¹¹²Te in the d5/2–g7/2 shell model with a contact force, spin 2

¹¹²Te is modelled as two protons and ten neutrons outside an inert ¹⁰⁰Sn core, in the finite basis of the orbits 1d5/2 and 0g7/2 at ε = 0 and 0.2 MeV. They interact only through the contact force −C b³ δ(r₁ − r₂), for oscillator orbitals of length b, with C = 50 MeV. Bound E, the lowest of the 741 levels with spin I = 2.

After allowing for any numerical error, bounds are rounded outwards (lower ones down, upper ones up). Gaps come from the printed numbers, and each set of other percentages is rounded to sum to 100%, counting any unlisted rest.

Diagonal elements of the interaction V, in MeV:
d5/2–d5/2, J = 0…5: −1.75, −0.95, −0.40, −0.53, −0.17, −0.83
d5/2–g7/2, J = 1…6: −1.35, −0.49, −0.32, −0.33, −0.14, −0.43 (T = 0) and 0, −0.06, 0, −0.14, 0, −0.37 (T = 1)
g7/2–g7/2, J = 0…7: −1.91, −1.00, −0.46, −0.47, −0.22, −0.45, −0.11, −0.78
Between J = 0 pairs in d5/2, g7/2, V ≈ [−1.75, −0.91; −0.91, −1.91].

Average over all determinants of protons (d5/2)², neutrons (d5/2)⁶ (g7/2)⁴. Pair counts times means of the unrounded V, isospin 0 then 1, are 7·(−0.74927) + 21·(−0.34966) for d5/2–d5/2, 4·(−0.39267) + 28·(−0.13089) for d5/2–g7/2 and 6·(−0.27344) for g7/2–g7/2. With Σε = 0.8, this centroid, taken without regard to spin, is −18.66.

H is the sum over 66 pairs of V + (ε₁ + ε₂)/11, whose lowest eigenvalues, with their (J, T), are at least −2.723 (0, 1), −1.719 (1, 0), −1.100 (1, 0), −0.904 (0, 1) and −0.844 (5, 0). So E ≥ 66·(−2.723) ≥ −179.72. By Yang's bound one pair state holds at most 12·18/(2·28) = 27/7 pairs, so filling the multiplets gives E ≥ (81/7)·(−2.723) + (81/7)·(−1.719) + (81/7)·(−1.100) + (81/7)·(−0.904) + (138/7)·(−0.844) ≥ −91.23.

Minimizing ⟨H⟩ over two-body density matrices that obey necessary conditions gives a lower bound. Coupled to good angular momentum, the matrix has 43 entries, with ⟨I²⟩ = 6 (which fixes the spin only on average) and ⟨T²⟩ ≥ 20. D, Q and G require ⟨O†O⟩ ≥ 0 for O = aa, a†a† and a†a, and T1 and T2 require ⟨O†O + OO†⟩ ≥ 0 for a†a†a† and a†a†a, in blocks labelled by the rank and isospin of O. Where a row's optimum clearly violates a block not yet imposed, one is named. The last row gives up isospin averaging, to fix exactly Z = 2 valence protons.
conditions | blocks, largest size | E ≥ | gap | violated eigenvalue | time
D | 14, 3 | −107.20 | 2543% | G(1, 0): −3.6 | 20 ms
DQ | 28, 3 | −107.20 | 2543% | G(1, 0): −3.6 | 40 ms
DG | 30, 4 | −28.57 | 196% | T2(5/2, 1/2): −0.24 | 50 ms
DQG | 44, 4 | −28.57 | 196% | T2(5/2, 1/2): −0.24 | 50 ms
+T1 | 63, 17 | −27.99 | 179% | T2(5/2, 1/2): −0.22 | 0.1 s
+T2 | 84, 49 | −24.85 | 85% | – | 0.4 s
+sharp Z | 88, 97 | −23.72 | 51% | – | 8 s
From above, diagonalization (7,097 states, 0.7 s) gives −22.01. So −23.72 ≤ E ≤ −22.01 MeV, with the lower bound from the +sharp Z row, whose own certificate isn't printed. Gaps to that upper bound are shares of 3.35 MeV, the trial state's gain below the centroid.

In the trial state, the DQG certificate's squares make up its gap of 6.56 MeV (G 75%, D 25%). Of its 16 G blocks, these matter most. Listed, from unrounded values, are the lowest eigenvalue at the DQ optimum, the MeV lost if the block is dropped, its squares' value in the trial state, and the main transitions in its leading square.
block | eigenvalue | loss | value | transitions
(3, 0) | −3.29 | 7.7 | 0.92 | 83% g7/2→g7/2, 7% d5/2→d5/2, 7% g7/2→d5/2
(1, 0) | −3.61 | 7.2 | 0.20 | 60% d5/2→d5/2, 30% g7/2→g7/2, 7% g7/2→d5/2
(5, 0) | −3.27 | 4.1 | 0.46 | 54% g7/2→g7/2, 34% g7/2→d5/2, 11% d5/2→g7/2
(6, 0) | −1.92 | 1.1 | 0.33 | 61% g7/2→d5/2, 39% d5/2→g7/2
(1, 1) | −1.39 | 0.80 | 2.87 | 47% g7/2→g7/2, 43% d5/2→d5/2, 6% g7/2→d5/2
(4, 0) | −2.00 | 0.26 | 0.07 | 61% g7/2→d5/2, 34% d5/2→g7/2, 5% d5/2→d5/2
(7, 0) | −1.10 | 0.056 | 0.04 | 100% g7/2→g7/2

The orbits' occupations (uncertified), and the number of pairs in the fullest J = 0 isotriplet:
optimum | d5/2 | g7/2 | pairs
DQ | 5.94 | 6.06 | 34.42
DQG | 6.14 | 5.86 | 3.17
+T1 | 5.82 | 6.18 | 3.17
+T2 | 7.90 | 4.10 | 2.59
diagonalization | 7.15 | 4.85 | 2.11

With ⟨H⟩ ≤ −22.01 added, the last rung proves that the lowest state has, on average, 2.78 to 8.01 nucleons in d5/2 and 3.99 to 9.22 in g7/2.